Three strictly correlated electrons in a dot of 14 squares

In the continuous plane, the density ρ is constant on unit squares, listed with their lowest corners: A (2,0) 0.3, B (1,1) 0.25, C (2,1) 0.2, D (3,1) 0.15, E (1,2) 0.2, F (2,2) 0.1, G (3,2) 0.3, H (4,2) 0.2, J (0,3) 0.1, K (1,3) 0.1, L (2,3) 0.25, M (3,3) 0.15, P (1,4) 0.35, Q (2,4) 0.35. Pairs at distance d repel with w = 1/√(d² + 1). V is the least mean repulsion of any plan, a joint distribution of the 3 positions with density ρ.

Bounds on V are rounded outwards (lower ones down, upper ones up), and the constant κ is rounded up. Gaps come from the printed numbers.

With ∫rρ = (7.4, 8.3) and ∫r²ρ = 49.400, the mean d² of a pair is at most (49.400 − 123.65/3) ≈ 8.183, which would need a fixed centre of mass. As w is falling and convex in d², V ≥ 0.989.

A plan on cell centres becomes a continuous one, with the same distances, when all particles slide together across their cells. This one gives V ≤ 1.107:
probability | cells | d² | repulsion, rounded
0.1 | AFQ | 4, 16, 4 | 0.447 + 0.243 + 0.447 = 1.137
0.1 | AGP | 5, 17, 8 | 0.408 + 0.236 + 0.333 = 0.977
0.1 | AKM | 10, 10, 4 | 0.302 + 0.302 + 0.447 = 1.051
0.1 | BGP | 5, 9, 8 | 0.408 + 0.316 + 0.333 = 1.057
0.05 | BGQ | 5, 10, 5 | 0.408 + 0.302 + 0.408 = 1.118
0.1 | BHL | 10, 5, 5 | 0.302 + 0.408 + 0.408 = 1.118
0.05 | CHP | 5, 10, 13 | 0.408 + 0.302 + 0.267 = 0.977
0.05 | CJL | 8, 4, 4 | 0.333 + 0.447 + 0.447 = 1.227
0.05 | CLP | 4, 10, 2 | 0.447 + 0.302 + 0.577 = 1.326
0.05 | CMP | 5, 10, 5 | 0.408 + 0.302 + 0.408 = 1.118
0.1 | DEQ | 5, 10, 5 | 0.408 + 0.302 + 0.408 = 1.118
0.05 | DJL | 13, 5, 4 | 0.267 + 0.408 + 0.447 = 1.122
0.05 | EGQ | 4, 5, 5 | 0.447 + 0.408 + 0.408 = 1.263
0.05 | EHQ | 9, 5, 8 | 0.316 + 0.408 + 0.333 = 1.057

For a lower bound, take any plan and round each coordinate up or down at random, independently and without bias, to a mesh of spacing h. That adds a variance of h²/6 on average, so if w″ ≤ κ the repulsion rises by at most κh²/6 for each pair and axis, or κh² in all. Here w″ peaks at d² = 1.5, and κ = 0.203 suffices. Whatever the plan, each cell's weight goes equally to its corners, giving node occupations m. So for any potential u on the nodes, the rounded plan costs at least the mesh bound, Σmu + min(repulsion − Σu), minimized over all their configurations. For h = 1, with an optimal u rounded:
y = 0, x = 2, 3: m = 0.075, 0.075; u = 0.014, 0.011
y = 1, x = 1, 2, 3, 4: m = 0.0625, 0.1875, 0.1625, 0.0375; u = 0.076, 0.17, 0.191, 0.104
y = 2, x = 1, 2, 3, 4, 5: m = 0.1125, 0.1875, 0.1875, 0.1625, 0.05; u = 0.197, 0.347, 0.396, 0.226, 0.048
y = 3, x = 0, 1, 2, 3, 4, 5: m = 0.025, 0.1, 0.1625, 0.2, 0.1625, 0.05; u = 0.02, 0.231, 0.437, 0.432, 0.253, 0.068
y = 4, x = 0, 1, 2, 3, 4: m = 0.025, 0.1375, 0.2625, 0.1875, 0.0375; u = 0, 0.173, 0.308, 0.308, 0.162
y = 5, x = 1, 2, 3: m = 0.0875, 0.175, 0.0875; u = 0.049, 0.131, 0.104
Rounded down, Σmu is 0.7043 and the minimum is 0.3260, with particles at (2, 1), (3, 3) and (2, 5).

Finer meshes, with upper bounds from sliding plans across cells of side h (the best of which stands for V in gap/V), give
h | nodes | mesh bound | κh², rounded up | V ≥ | V ≤ | gap/V | time
1 | 25 | 1.030 | 0.203 | 0.827 | 1.107 | 26% | 0.03 s
1/2 | 77 | 1.051 | 0.051 | 1.000 | 1.070 | 6.6% | 0.1 s
1/3 | 157 | 1.056 | 0.023 | 1.033 | 1.065 | 3.0% | 0.4 s
1/4 | 265 | 1.0578 | 0.0127 | 1.0451 | 1.0624 | 1.6% | 2 s

Averages over the finest plan (uncertified):
one electron in | the others' centre | nearest neighbour
A, around (2.5, 0.5) | (2.4, 3.6) | 2.6
B, around (1.5, 1.5) | (3.0, 3.3) | 2.4
C, around (2.5, 1.5) | (2.3, 3.7) | 2.3
D, around (3.5, 1.5) | (2.0, 3.5) | 2.4
E, around (1.5, 2.5) | (3.1, 3.1) | 2.2
F, around (2.5, 2.5) | (2.5, 2.8) | 2.2
G, around (3.5, 2.5) | (1.8, 2.8) | 2.3
H, around (4.5, 2.5) | (2.0, 2.9) | 2.5
J, around (0.5, 3.5) | (2.9, 2.6) | 2.5
K, around (1.5, 3.5) | (3.1, 2.1) | 2.3
L, around (2.5, 3.5) | (2.4, 2.4) | 2.2
M, around (3.5, 3.5) | (1.9, 2.4) | 2.3
P, around (1.5, 4.5) | (2.8, 2.0) | 2.4
Q, around (2.5, 4.5) | (2.5, 2.0) | 2.3